Slowest relaxation of a stirred mixture of 5 species

N particles react by
A + B ⇌ A + C, k = 1 forward, 1 back
A + E ⇌ B + D, k = 9 forward, 2 back
B + C ⇌ 2C, k = 1 forward, 1 back
B + D ⇌ C + D, k = 1 forward, 1 back
B + E ⇌ C + E, k = 1 forward, 1 back
at rates k·nn′/N, or k·n(n − 1)/N for like reactants. Bound the master equation's least nonzero decay rate Δ, over all compositions, as N → ∞.

All bounds are rounded outwards (lower ones down, upper ones up). The percentage width comes from the printed bounds.

Write dp/dt = −Hp/N. Detailed balance holds at A:B:C:D:E = 1:3:3:3:2, so H is similar to a sum of positive terms hᵢⱼ, one for each pair of particles. It conserves n(B) + n(C) − n(D) and n(B) + n(C) + n(E). Two particles: H = [[1,−1], [−1,1]] on AB,AC; H = [[9,−2,0], [−9,3,−1], [0,−1,1]] on AE,BD,CD; H = [[1,−2], [−1,2]] on BC,CC; H = [[1,−1], [−1,1]] on BE,CE; and H = 0 on any other pair. So a pair term has norm at most 11.217.

Upper bounds. The fractions obey a′ = −9ae + 2bd, b′ = −ab + ac + 9ae − bc − 3bd − be + c² + cd + ce, c′ = ab − ac + bc + bd + be − c² − cd − ce, d′ = 9ae − 2bd, e′ = −9ae + 2bd. Near an equilibrium, linear observables are eigenfunctions up to an error of order 1/√N, so each nonzero eigenvalue x of the linearized dynamics is at least Δ. Among the species present, its matrix is minus the Jacobian. For absent species it is instead minus the rate matrix of one such particle in that background, which counts as lost when a reaction leaves two of them. A search for equilibria with low x gave these examples. By composition A:B:C:D:E,
0:1:0:0:0 has [[1,0,0,0,0], [0,0,0,0,0], [0,0,1,0,0], [0,0,0,3,0], [0,0,0,0,1]], x(x − 1)³(x − 3) = 0, so Δ ≤ 1.
0:0:0:1:0 has [[0,0,0,0,0], [0,3,−1,0,0], [0,−1,1,0,0], [0,0,0,0,0], [0,0,0,0,0]], x³(x² − 4x + 2) = 0, so Δ ≤ 2 − √2 ≤ 0.585787.
1:0:0:18:0 has [[0,0,0,0,0], [0,55,−19,0,−9], [0,−19,19,0,0], [0,0,0,0,0], [0,−36,0,0,9]]/19, x³(19x² − 83x + 54) = 0, so Δ ≤ (83 − √2785)/38 ≤ 0.7955.
0:1:1:0:0 has [[0,0,0,0,0], [0,1,−1,0,0], [0,−1,1,0,0], [0,0,0,2,0], [0,0,0,0,0]]/2, x³(x − 1)² = 0, so Δ ≤ 1.
0:0:0:9:1 has [[9,−18,0,0,0], [−9,28,−10,0,0], [0,−10,10,0,0], [0,0,0,0,0], [0,0,0,0,0]]/10, x³(10x² − 47x + 36) = 0, so Δ ≤ (47 − √769)/20 ≤ 0.9635.
12:1:1:216:4 has [[36,−432,0,−2,108], [−36,665,−233,2,−108], [0,−233,233,0,0], [−36,432,0,2,−108], [36,−432,0,−2,108]]/234, x³(13689x² − 61074x + 42173) = 0, so Δ ≤ 0.8540.

Lower bounds. H² sums products of pair terms that coincide (≥ 0), share one particle (T) or are disjoint (R ≥ 0). If T + tR ≥ κH for n particles and some fixed t, averaging over the n-subsets of N particles gives T + tR(n − 3)/(N − 3) ≥ κH(N − 2)/(n − 2). For large N the left side is at most H², so Δ ≥ κ/(n − 2). For n = 3, κ is the least generalized eigenvalue away from the zero mode. On the classes of connected states on which H acts, leaving out repeated spectra:
AAB,AAC: H = [[2,−2], [−2,2]], T = [[4,−4], [−4,4]], κ = 2
AAE,ABD,ACD: H = [[18,−2,0], [−18,4,−2], [0,−2,2]], T = [[162,−20,2], [−180,26,−6], [18,−6,4]], κ² − 11κ + 17 = 0, κ = (11 − √53)/2
ABB,ABC,ACC: H = [[2,−1,0], [−2,3,−4], [0,−2,4]], T = [[2,−3,4], [−6,12,−18], [4,−9,14]], 2κ² − 9κ + 3 = 0, κ = (9 − √57)/4
ABE,ACE,BBD,BCD,CCD: H = [[11,−2,−4,0,0], [−2,11,0,−2,0], [−9,0,6,−1,0], [0,−9,−2,5,−4], [0,0,0,−2,4]], T = [[58,−40,−20,6,0], [−40,40,12,−8,4], [−45,27,18,−7,4], [27,−36,−14,20,−22], [0,9,4,−11,14]], 34κ⁴ − 413κ³ + 1351κ² − 892κ − 140 = 0, κ = −0.1302
ADE,BDD,CDD: H = [[9,−4,0], [−9,6,−2], [0,−2,2]], T = [[18,−12,4], [−27,20,−8], [9,−8,4]], κ² − 4κ + 2 = 0, κ = 2 − √2
BBC,BCC,CCC: H = [[2,−2,0], [−2,4,−6], [0,−2,6]], T = [[2,−6,12], [−6,20,−42], [4,−14,30]], κ² − 6κ + 1 = 0, κ = 3 − 2√2
That proves nothing.
For n = 4, t = 1, κ is the least generalized eigenvalue away from the zero mode. On the worst classes of connected states on which H acts, leaving out repeated spectra:
AAEE,ABDE,ACDE,BBDD,BCDD,CCDD: H = [[36,−2,0,0,0,0], [−36,14,−3,−8,0,0], [0,−3,12,0,−4,0], [0,−9,0,12,−2,0], [0,0,−9,−4,9,−6], [0,0,0,0,−3,6]], T + R = [[972,−76,4,16,0,0], [−1368,218,−70,−112,24,0], [72,−70,84,40,−36,16], [324,−126,45,112,−34,12], [0,54,−81,−68,80,−68], [0,0,18,12,−34,40]], 63κ⁵ − 3381κ⁴ + 58506κ³ − 413042κ² + 1144940κ − 834488 = 0, κ = 1.104
ABBB,ABBC,ABCC,ACCC: H = [[3,−1,0,0], [−3,5,−4,0], [0,−4,7,−9], [0,0,−3,9]], T + R = [[6,−6,4,0], [−18,32,−38,36], [12,−38,74,−120], [0,12,−40,84]], 6κ³ − 101κ² + 390κ − 248 = 0, κ = 0.7899
ABBE,ABCE,ACCE,BBBD,BBCD,BCCD,CCCD: H = [[13,−2,0,−6,0,0,0], [−4,14,−6,0,−4,0,0], [0,−3,15,0,0,−2,0], [−9,0,0,9,−1,0,0], [0,−9,0,−3,9,−4,0], [0,0,−9,0,−4,9,−9], [0,0,0,0,0,−3,9]], T + R = [[124,−50,12,−60,12,0,0], [−100,148,−160,36,−44,24,0], [12,−80,148,0,20,−24,12], [−90,27,0,54,−14,4,0], [54,−99,90,−42,72,−58,36], [0,54,−108,12,−58,98,−132], [0,0,18,0,12,−44,84]], κ = 0.2787
ADDE,BDDD,CDDD: H = [[9,−6,0], [−9,9,−3], [0,−3,3]], T + R = [[36,−36,12], [−54,60,−24], [18,−24,12]], κ² − 8κ + 8 = 0, κ = 4 − 2√2
BBBC,BBCC,BCCC,CCCC: H = [[3,−2,0,0], [−3,6,−6,0], [0,−4,9,−12], [0,0,−3,12]], T + R = [[6,−12,12,0], [−18,48,−72,72], [12,−48,114,−216], [0,12,−54,144]], (κ − 6)(κ² − 15κ + 6) = 0, κ = (15 − √201)/2
So Δ ≥ 0.139.

Lower bounds on Δ as n grows. Knabe's version uses only the n-particle gap ε and the pair term's norm, and the other columns are κ/(n − 2):
n | largest matrix | gap ε of H ≥ | Knabe (ε − 11.217)/(n − 2) | t = 0 | t = 1 | t = 100 | seconds
3 | 5 | 2.438 | none | fails (≈ −0.13) | fails (≈ −0.13) | fails (≈ −0.13) | 0.03
4 | 7 | 2.931 | none | 0.0664 | 0.139 | 0.327 | 0.1
5 | 9 | 3.48 | none | 0.171 | 0.239 | 0.467 | 0.2
7 | 15 | 4.533 | none | 0.171 | 0.306 | 0.585786 | 0.3
10 | 26 | 6.238 | none | 0.171 | 0.404 | 0.585786 | 0.7
15 | 51 | 10.24 | none | 0.171 | 0.557 | 0.585786 | 2

So 0.585786 ≤ Δ ≤ 0.585787, a width of under 0.001% of the upper bound. A worst state (uncertified) at n = 15, t = 100 has mean composition 2:<1:5:91:2%, against 0:0:0:100:0% for the best equilibrium above.